Certified bond orders and spin densities of a C₉H₉ radical with one pentagon in the Hubbard model

The molecule is C₉H₉, with the SMILES [CH2]C=CC=C1C=CC=C1. Its nine carbons, numbered in that order, have one π orbital each, and the nine bonds are 1–2–…–9 and 5–9. The Hamiltonian is H = −t Σ hᵢⱼ + U Σ nᵢ↑nᵢ↓, where hᵢⱼ = Σσ (c†ᵢσ cⱼσ + h.c.) hops along a bond. Here t = 1 and U = 2, so energies are in units of t.

Consider the lowest state of this finite lattice model with nine π electrons and total spin S = Sᶻ = 1/2, or the equal mixture if there are several. We bound its expectation values of 12 local operators X, such as h₆₇, Sᶻ₁, n₁↑n₁↓ and S₁·S₂. A bond's order is ⟨hᵢⱼ⟩/2.

Bounds are rounded outwards (lower ones down, upper ones up, after a tiny safety margin that can shift even round values). Ratios and percentages come from the printed numbers.

The Hückel levels are −2.170, −1.618, −1, −0.618, −0.311, 0.618, 1.481, 1.618 and 2, so nine free electrons leave an open shell, with one in the orbital at −0.311. Atom by atom, the frontier orbital is (0.51, 0.16, −0.46, −0.30, 0.37, 0.21, −0.30, −0.30, 0.21) at −0.311. A Lanczos vector of spin 1/2 over 15,876 determinants shows that the lowest doublet has ⟨H⟩ ≤ −7.3253, against −6.7343 for the best determinant found, a correlation energy of 0.5910. So that doublet's ⟨X⟩ lies between the least and greatest values over all moments that obey its ceiling on ⟨H⟩, make ⟨A†B⟩ a positive semidefinite matrix, and have ⟨A†Z⟩ = 0 for Z = Σnᵢ − 9 and the total Sᶻ − 1/2 and S⁺. They are also invariant under the symmetry (6↔9, 7↔8). A and B run over 1, cᵢσ, nᵢ, nᵢ↑nᵢ↓, cᵢ↑cᵢ↓ and the spins Sᵢ and the families below, together with adjoints, spin-rotated images and i ↔ j.

level | added | moments | ⟨H⟩ ≥ | room under the ceiling | room/correlation energy | seconds for all X
1 | nᵢ↓cᵢ↑ on the 9 atoms | 467 | −7.8318 | 0.5065 | 86% | 8.4
2 | Sᶻᵢcⱼ↑ + S⁻ᵢcⱼ↓ on the 9 bonds | 946 | −7.5446 | 0.2193 | 37% | 32
3 | Sᶻᵢcₖ↑ + S⁻ᵢcₖ↓ on the 10 pairs i, k two bonds apart | 1789 | −7.4456 | 0.1203 | 20% | 140
4 | stationarity conditions, ⟨[H, A†B]⟩ = 0, true of any eigenstate, for A and B of the form cᵢ↑ or nᵢ↓cᵢ↑ | 1918 | −7.4446 | 0.1193 | 20% | 210

Each end of each interval on ⟨X⟩ has its own verified certificate.

X | free electrons | level 1 | level 2 | level 3 | level 4 | symmetry-averaged trial state
h₁₂ | 1.574 | [0.30, 1.98] | [0.74, 1.89] | [0.932, 1.810] | [1.061, 1.738] | 1.477
h₂₃ | 1.118 | [0.08, 1.80] | [0.40, 1.61] | [0.558, 1.481] | [0.719, 1.329] | 1.036
h₃₄ | 1.287 | [0.18, 1.88] | [0.59, 1.74] | [0.755, 1.623] | [0.872, 1.534] | 1.211
h₆₇ | 1.486 | [0.44, 1.80] | [0.67, 1.72] | [0.859, 1.669] | [0.890, 1.593] | 1.486
h₇₈ | 1.048 | [0.06, 1.84] | [0.31, 1.66] | [0.424, 1.466] | [0.569, 1.414] | 0.833
h₆₇ − h₇₈ | 0.438 | [−1.33, 1.55] | [−0.94, 1.27] | [−0.570, 1.149] | [−0.494, 0.922] | 0.653
Sᶻ₁ | 0.131 | [−0.25, 0.49] | [−0.23, 0.43] | [−0.157, 0.381] | [−0.097, 0.330] | 0.178
Sᶻ₂ | 0.013 | [−0.24, 0.38] | [−0.22, 0.26] | [−0.208, 0.183] | [−0.155, 0.107] | −0.052
n₁↑n₁↓ | 0.152 | [−0.01, 0.52] | [0.00, 0.35] | [0.017, 0.273] | [0.059, 0.217] | 0.115
n₆↑n₆↓ | 0.323 | [0.00, 0.41] | [0.04, 0.35] | [0.080, 0.312] | [0.097, 0.273] | 0.212
S₁·S₂ | −0.230 | [−0.71, 0.71] | [−0.59, −0.07] | [−0.534, −0.147] | [−0.477, −0.174] | −0.369
S₇·S₈ | −0.100 | [−0.69, 0.69] | [−0.50, 0.09] | [−0.387, 0.047] | [−0.380, 0.035] | −0.092

No level proves that bond 6–7 has a higher order than 7–8, that the interaction lowers ⟨n₁↑n₁↓⟩, that the interaction lowers ⟨S₁·S₂⟩ or that the spin density on atom 2 is negative, as in the trial state. Subtracting level 4's intervals of h₆₇ and h₇₈ would give [−0.524, 1.024], 1.09 times as wide as bounding the difference itself. Stationarity narrows the intervals by 4% for S₇·S₈ up to 38% for n₁↑n₁↓.

A worse trial state raises the ceiling. At level 3 the interval for h₇₈ then grows like this:

ceiling raised by | room | interval | width/√room
0 | 0.1203 | [0.424, 1.466] | 3.0
0.1 | 0.2203 | [0.255, 1.642] | 3.0
0.4 | 0.5203 | [−0.081, 1.878] | 2.7
2 | 2.1203 | [−1.057, 2.001] | 2.1

From the first row to the third, the width goes as the room to the power 0.43.